Bounds on the spread of a π₄ hole in pyracylene

Pyracylene, C₁₄H₈, has the SMILES C1=Cc2ccc3C=Cc4ccc1c2c34, whose order numbers its heavy atoms. It is held planar, with these (y, z) in Å and their images under y → −y and z → −z: C1 (0.68, 2.85), C3 (−1.18, 1.44), C4 (−2.37, 0.73), C13 (0, 0.68). Hydrogens lie on the outer bisectors, with C–H = 1.09 Å. Ĥ is the Coulomb Hamiltonian of 8 of its 14 valence π electrons (84 electrons in all are frozen) in 9 orbitals: π₄² π₅² π₆² π₇² of Hartree–Fock (RHF) in 6-31G, and the lowest 5 of the 7 virtual π combinations closest to the STO-3G space. Its rounded integrals define a finite-basis problem, not the continuum one. Energies are in eV, with totals counted from E(RHF) = −534.571 Eh. The Fock levels are π₄ −10.00, π₅ −8.59 (21% each on C13 and C14), π₆ −8.50, π₇ −7.48, π₈ 2.45, π₉ 5.90 (19% each on C13 and C14), π₁₀ 6.38, π₁₁ 8.49 and π₁₂ 9.77. Percentages are uncertified weights of orbitals on atoms and, below, of vectors in excitations i → a of the RHF determinant (only the largest are listed).

ψ is the lowest of 1368 ¹Ag states (in D₂h). An electron is suddenly removed from π₄. Bound the probability F(t) that the ion is left less than t above ψ, from k Lanczos steps on the normalized hole state. Their diagonal and off-diagonal elements a_k and b_k are fixed by its first 2k energy moments (ψ comes from an untimed, verified diagonalization). Bounds are rounded outwards. Widths are taken from the printed bounds; other table entries, intermediate steps and diagnostics use unrounded values.

The π₄ spin orbital has occupation 0.9804, and its hole spreads over 1512 ²B₃u states with mean a₁ = 10.368, against Koopmans' 10.00. The variance, b₁² = 2.093², is 30% π₆ π₇ → π₈, 16% π₅ π₇ → π₉ and 13% π₇² → π₁₁. By Cantelli, F(6) ≤ 2.093²/(2.093² + 4.368²) ≈ 0.187 and F(18) ≥ 7.632²/(2.093² + 7.632²) > 0.929.

With a₂ = 18.507 and b₂ = 5.044, the orthonormal polynomials at t = 12 are p₁ = 1.632/2.093 = 0.7797 and p₂ = (−6.507×0.7797 − 2.093)/5.044 = −1.4208. So a line at 12 can hold at most 1/(1 + 0.7797² + 1.4208²) ≈ 0.276. It does so when the Lanczos matrix is extended to 3×3 with the diagonal element 12 − 5.044×0.7797/(−1.4208) ≈ 14.8, which gives the rounded weights 0.7033 at 9.4, 0.2758 at 12 and 0.0209 at 22.3. By the Chebyshev–Markov–Stieltjes inequalities, its weight below t, without and with that line, encloses the true one: F(12) is in [0.703, 0.980]. No gap is needed.

The chain goes on with (a, b) = (25.9, 8.3), (29.2, 12.1), …, and 32 steps take 42 ms. The table bounds F(t), and its last row the most that any cell of a fine partition of the energy axis can hold:
t | k = 1 | k = 2 | k = 4 | k = 8 | k = 16 | k = 32
6 | [0, 0.187] | [0, 0.036] | [0, 0.003] | [0, 0.001] | [0, 0.001] | [0, 0.001]
8 | [0, 0.439] | [0, 0.166] | [0, 0.025] | [0, 0.006] | [0, 0.001] | [0, 0.001]
9 | [0, 0.701] | [0, 0.478] | [0, 0.164] | [0, 0.077] | [0.030, 0.034] | [0.032, 0.033]
10 | [0, 0.971] | [0.003, 0.962] | [0.187, 0.926] | [0.362, 0.910] | [0.889, 0.899] | [0.898, 0.899]
11 | [0.083, 1] | [0.430, 0.975] | [0.763, 0.934] | [0.804, 0.923] | [0.897, 0.899] | [0.898, 0.899]
12 | [0.377, 1] | [0.703, 0.980] | [0.845, 0.943] | [0.860, 0.934] | [0.897, 0.899] | [0.898, 0.899]
14 | [0.750, 1] | [0.860, 0.988] | [0.886, 0.972] | [0.896, 0.961] | [0.898, 0.957] | [0.940, 0.954]
18 | [0.929, 1] | [0.932, 1] | [0.949, 0.998] | [0.957, 0.996] | [0.963, 0.993] | [0.967, 0.992]
any one line | ≤ 1 | ≤ 0.96 | ≤ 0.92 | ≤ 0.89 | ≤ 0.87 | ≤ 0.87

Diagonalization (uncertified) finds the main lines 0.033 at 8.73 (87% π₅ hole), 0.87 at 9.77 (81% π₄ hole), 0.055 at 13.97 (68% π₆ π₇ → π₈) and 0.025 at 17.92 (28% π₇² → π₁₁). By k = 32, at least 13% of the π₄ hole is provably outside its strongest line.

For each hole, the same bounds on F at a window's two ends bound the weight in it:
hole | occupation | a₁ | b₁ | k | heaviest Ritz line | window | weight in it
π₄ | 0.980 | 10.37 | 2.09 | 32 | 0.865 at 9.77 | 8 to 12 | [0.898, 0.899]
π₅ | 0.980 | 8.98 | 1.55 | 32 | 0.938 at 8.73 | 7 to 11 | [0.980, 0.982]
π₆ | 0.976 | 8.94 | 1.38 | 32 | 0.972 at 8.73 | 7 to 11 | [0.972, 0.973]
π₇ | 0.973 | 7.95 | 2.41 | 32 | 0.955 at 7.45 | 5 to 9 | [0.954, 0.956]